A Jastrow factor for the transverse-field Ising model on an open chain of four sites

Each site has a spin ½ with Pauli matrices X, Y, Z, and a string is a product of these. Enclose the lowest eigenvalue E₀ of
  (a) H = −3Z₁Z₂ − 3Z₂Z₃ − 3Z₃Z₄ − 5X₁ − 5X₂ − 5X₃ − 5X₄
  (b) H = 2Z₁Z₂ + 2Z₂Z₃ + 2Z₃Z₄ − X₁ − X₂ − X₃ − X₄
  (c) H = −4Z₁Z₂ − Z₂Z₃ − 4Z₃Z₄ − 4X₁ − 2X₂ − 2X₃ − 4X₄

Bounds are rounded outwards (lower ones down, upper ones up). Percentages come from the rounded numbers as printed.

(a) Call a bond broken if its ZZ term is positive, and let ψ be the product of a factor x for each broken bond. No off-diagonal element of H is positive, so the least value of Hψ/ψ is a lower bound (Barta). Flipping a spin multiplies ψ by x for each of its bonds that breaks, and by 1/x for each that heals. Divide the size of each ZZ coupling into shares for its first and second site. Then Hψ/ψ is a sum over sites of a field term, the coefficient of X times those factors, and a bond term, the shares of the broken bonds minus those of the others. Each site can be minimized separately. Take
bond | x | shares of its two sites
1–2 | 3/4 | 7/4, 5/4
2–3 | 4/5 | 3/2, 3/2
3–4 | 3/4 | 5/4, 7/4
Each line names a site's bonds, and gives its field term plus its bond term for every pattern, in binary order with 1 for broken (00, 01, 10, 11 for two bonds):
  sites 1 (1–2) and 4 (3–4), x = (3/4), shares (7/4): −15/4 − 7/4, −20/3 + 7/4; least −11/2
  site 2 (1–2, 2–3), x = (3/4, 4/5), shares (5/4, 3/2): −3 − 11/4, −75/16 + 1/4, −16/3 − 1/4, −25/3 + 11/4; least −23/4
  site 3 (2–3, 3–4), x = (4/5, 3/4), shares (3/2, 5/4): −3 − 11/4, −16/3 − 1/4, −75/16 + 1/4, −25/3 + 11/4; least −23/4
So E₀ ≥ −11/2 − 23/4 − 23/4 − 11/2 = −45/2 = −22.5.

For an upper bound, start from the state with X₁ = X₂ = X₃ = X₄ = 1. With c = cos θ and s = sin θ, U = exp(iθG/2) has U†PU = cP + i·sPG if P anticommutes with G. Apply U in turn for
  G = Y₂Z₃, c₁ = 24/25, s₁ = 7/25
  G = Z₃Y₄, c₂ = 24/25, s₂ = 7/25
  G = Y₁Z₂, c₃ = 24/25, s₃ = 7/25
Only products of the fixed strings have nonzero means in the starting state, so ⟨Z₁Z₂⟩ = s₃ = 7/25, ⟨Z₂Z₃⟩ = s₁ = 7/25, ⟨Z₃Z₄⟩ = s₂ = 7/25, ⟨X₁⟩ = c₃ = 24/25, ⟨X₂⟩ = c₁c₃ = 576/625, ⟨X₃⟩ = c₁c₂ = 576/625, ⟨X₄⟩ = c₂ = 24/25. This gives ⟨H⟩ = −3·(7/25) − 3·(7/25) − 3·(7/25) − 5·(24/25) − 5·(576/625) − 5·(576/625) − 5·(24/25) = −21.336.

Hence −22.5 ≤ E₀ ≤ −21.336, a gap of 5.5% of the trial energy's depth below the spectrum's mean (at 0). Numerically (uncertified) E₀ ≈ −21.3589, so the lower bound has 98% of the slack.

(b) Take
bond | x | shares of its two sites
1–2 | 2/5 | 5/4, 3/4
2–3 | 2/3 | 1, 1
3–4 | 2/5 | 3/4, 5/4
The site terms are
  sites 1 (1–2) and 4 (3–4), x = (2/5), shares (5/4): −2/5 − 5/4, −5/2 + 5/4; least −33/20
  site 2 (1–2, 2–3), x = (2/5, 2/3), shares (3/4, 1): −4/15 − 7/4, −3/5 + 1/4, −5/3 − 1/4, −15/4 + 7/4; least −121/60
  site 3 (2–3, 3–4), x = (2/3, 2/5), shares (1, 3/4): −4/15 − 7/4, −5/3 − 1/4, −3/5 + 1/4, −15/4 + 7/4; least −121/60
So E₀ ≥ −33/20 − 121/60 − 121/60 − 33/20 = −22/3 ≥ −7.3334.

For an upper bound, take these blocks side by side (unnormalized, with Z = 1 on ↑):
  2|↑↑⟩ + |↑↓⟩ + 7|↓↑⟩ + |↓↓⟩ on sites 1 and 2, with ⟨X₁⟩ = 6/11, ⟨X₂⟩ = 18/55, ⟨Z₂⟩ = 51/55, ⟨Z₁Z₂⟩ = −9/11
  |↑↑⟩ + |↑↓⟩ + 7|↓↑⟩ + 2|↓↓⟩ on sites 3 and 4, with ⟨X₃⟩ = 18/55, ⟨Z₃⟩ = −51/55, ⟨X₄⟩ = 6/11, ⟨Z₃Z₄⟩ = −9/11
A term's mean is the product of its parts' means in the blocks. This gives ⟨H⟩ = 2·(−9/11) + 2·(51/55)·(−51/55) + 2·(−9/11) − 6/11 − 18/55 − 18/55 − 6/11 ≤ −6.7378.

Hence −7.3334 ≤ E₀ ≤ −6.7378, a gap of 8.8% of the trial energy's depth below the spectrum's mean (at 0). Numerically E₀ ≈ −6.8541, so the lower bound has 80% of the slack.

(c) Take
bond | x | shares of its two sites
1–2 | 1/2 | 11/4, 5/4
2–3 | 7/8 | 1/2, 1/2
3–4 | 1/2 | 5/4, 11/4
The site terms are
  sites 1 (1–2) and 4 (3–4), x = (1/2), shares (11/4): −2 − 11/4, −8 + 11/4; least −21/4
  site 2 (1–2, 2–3), x = (1/2, 7/8), shares (5/4, 1/2): −7/8 − 7/4, −8/7 − 3/4, −7/2 + 3/4, −32/7 + 7/4; least −79/28
  site 3 (2–3, 3–4), x = (7/8, 1/2), shares (1/2, 5/4): −7/8 − 7/4, −7/2 + 3/4, −8/7 − 3/4, −32/7 + 7/4; least −79/28
So E₀ ≥ −21/4 − 79/28 − 79/28 − 21/4 = −113/7 ≥ −16.1429.

For an upper bound, take these blocks side by side:
  2|↑↑⟩ + |↑↓⟩ + |↓↑⟩ + 2|↓↓⟩ on sites 1 and 2, with ⟨X₁⟩ = ⟨X₂⟩ = 4/5, ⟨Z₂⟩ = 0, ⟨Z₁Z₂⟩ = 3/5
  2|↑↑⟩ + |↑↓⟩ + |↓↑⟩ + 2|↓↓⟩ on sites 3 and 4, with ⟨X₃⟩ = ⟨X₄⟩ = 4/5, ⟨Z₃⟩ = 0, ⟨Z₃Z₄⟩ = 3/5
This gives ⟨H⟩ = −4·(3/5) − 4·(3/5) − 4·(4/5) − 2·(4/5) − 2·(4/5) − 4·(4/5) = −72/5 = −14.4.

Hence −16.1429 ≤ E₀ ≤ −14.4, a gap of 12% of the trial energy's depth below the spectrum's mean (at 0). Numerically E₀ ≈ −14.5856, so the lower bound has 89% of the slack.